Frustrating spins 1/2 on a 10-site fragment of the face-centred cubic lattice

All 10 sites have spin s = 1/2. H = Σ J Sᵢ·Sⱼ over 21 bonds:
J = 1 on 1–4, 1–5, 2–4, 2–7, 3–5, 3–7, 4–6, 4–8, 5–8, 5–9, 7–8, 7–10
J = x on 1–2, 1–3, 2–3, 4–5, 4–7, 5–7, 6–8, 8–9, 8–10
As x rises from 0, bound the first point x* at which the ground state's total spin changes.

Bounds are rounded outwards (lower ones down, upper ones up), and the intercepts and slopes of the states' lines are rounded up. Percentages come from the printed bounds.

Write H = A + xB. For x ≤ 0, Lieb–Mattis applies to the sublattices {1,2,3,6,8,9,10} and {4,5,7}, of spins 7×1/2 = 7/2 and 3×1/2 = 3/2, so S = 2. Let E be the lowest energy with S = 2, and F that of the other 5 sectors. Certified diagonalization (<0.1 s) gives, at x = 0:
S | multiplets | energy ≥ | slope ⟨B⟩ ≤
0 | 42 | −3.574 | 0.722
1 | 90 | −4.000 | 1.283
2 | 75 | −4.377 | 1.887
3 | 35 | −2.508 | 1.979
4 | 9 | −0.063 | 2.065
5 | 1 | 2.999 | 2.251

Split B into solvable pieces, with S(…) summing spins:
  S₈·S(6,9,10) ≥ −(1/2)×(3/2 + 1) = −1.25
  0.5 S(1,2,3)² ≥ 0.5×(1/2)×(3/2) = 0.375
  0.5 S(4,5,7)² ≥ 0.5×(1/2)×(3/2) = 0.375
Subtract the squares' s(s+1) terms, 3×0.75 = 2.25. So B ≥ −1.25 + 0.375 + 0.375 − 2.25 = −2.75. By Weyl, F ≥ −4 − 2.75x while E's state at x = 0 gives E ≤ −4.376 + 1.887x, so x* ≥ 0.376/4.637 ≥ 0.0810.

E and F are concave, so they lie above their chords and below their states' lines ⟨A⟩ + x⟨B⟩. The spin holds while one of E's lines is under F's chords, and has changed once one of F's lines is under E's chords. A coarse scan first finds the spin changed at x = 0.5, so start there.
x = 0.5: E ≥ −3.524 with line −4.244 + 1.443x, and F ≥ −3.625 (S = 0) with line −3.049 − 1.15x.
  −4.244 + 1.443x minus F's chord is −0.244 at 0 and 0.1025 at 0.5, so x* ≥ 0.5×0.244/0.3465 ≥ 0.35.
  −3.049 − 1.15x minus E's chord is 1.328 at 0 and −0.1 at 0.5, so x* ≤ 0.5×1.328/1.428 ≤ 0.47.
x = 0.4: E ≥ −3.675 with line −4.306 + 1.58x, and F ≥ −3.611 (S = 1) with line −3.812 + 0.506x.
  [0, 0.4] is safe: at worst, at 0.4, −3.674 < −3.611.
  −4.306 + 1.58x minus F's chord is −0.063 at 0.4 and 0.109 at 0.5, so x* ≥ 0.4 + 0.1×0.063/0.172 ≥ 0.436.
  −3.049 − 1.15x minus E's chord is 0.166 at 0.4 and −0.1 at 0.5, so x* ≤ 0.4 + 0.1×0.166/0.266 ≤ 0.463.
x = 0.45: E ≥ −3.5971 with line −4.2791 + 1.5158x, and F ≥ −3.5894 (S = 1) with line −3.7454 + 0.3469x.
  [0.4, 0.45] is safe: at worst, at 0.45, −3.596 < −3.590.
  −4.2791 + 1.5158x minus F's chord is −0.00759 at 0.45 and 0.1038 at 0.5, so x* ≥ 0.45 + 0.05×0.00759/0.11139 ≥ 0.4534.
  −3.7454 + 0.3469x minus E's chord is 0.007805 at 0.45 and −0.04795 at 0.5, so x* ≤ 0.45 + 0.05×0.007805/0.055755 ≤ 0.4570.
x = 0.459: E ≥ −3.5835 with line −4.2734 + 1.5034x, and F ≥ −3.5864 (S = 1) with line −3.7323 + 0.3182x.
  −4.2791 + 1.5158x minus F's chord is −0.00759 at 0.45 and 0.0030522 at 0.459, so x* ≥ 0.45 + 0.009×0.00759/0.0106422 ≥ 0.4564.
  −3.7323 + 0.3182x minus E's chord is 0.00799 at 0.45 and −0.0027462 at 0.459, so x* ≤ 0.45 + 0.009×0.00799/0.0107362 ≤ 0.4567.

So 0.4564 ≤ x* ≤ 0.4567. The width is 0.066% of the lower end, and Weyl's bound reached 18% of that end. To first order in x, S = 1 would cross at (−4 + 4.377)/(1.887 − 1.283) ≈ 0.624. Classical spins start to cant near 0.389. Further diagonalization finds a ground state with S = 1 at x = 0.458; S = 0 at x = 0.5; S = 1 at x = 1, 1.5, 2, 3, 5 and 10.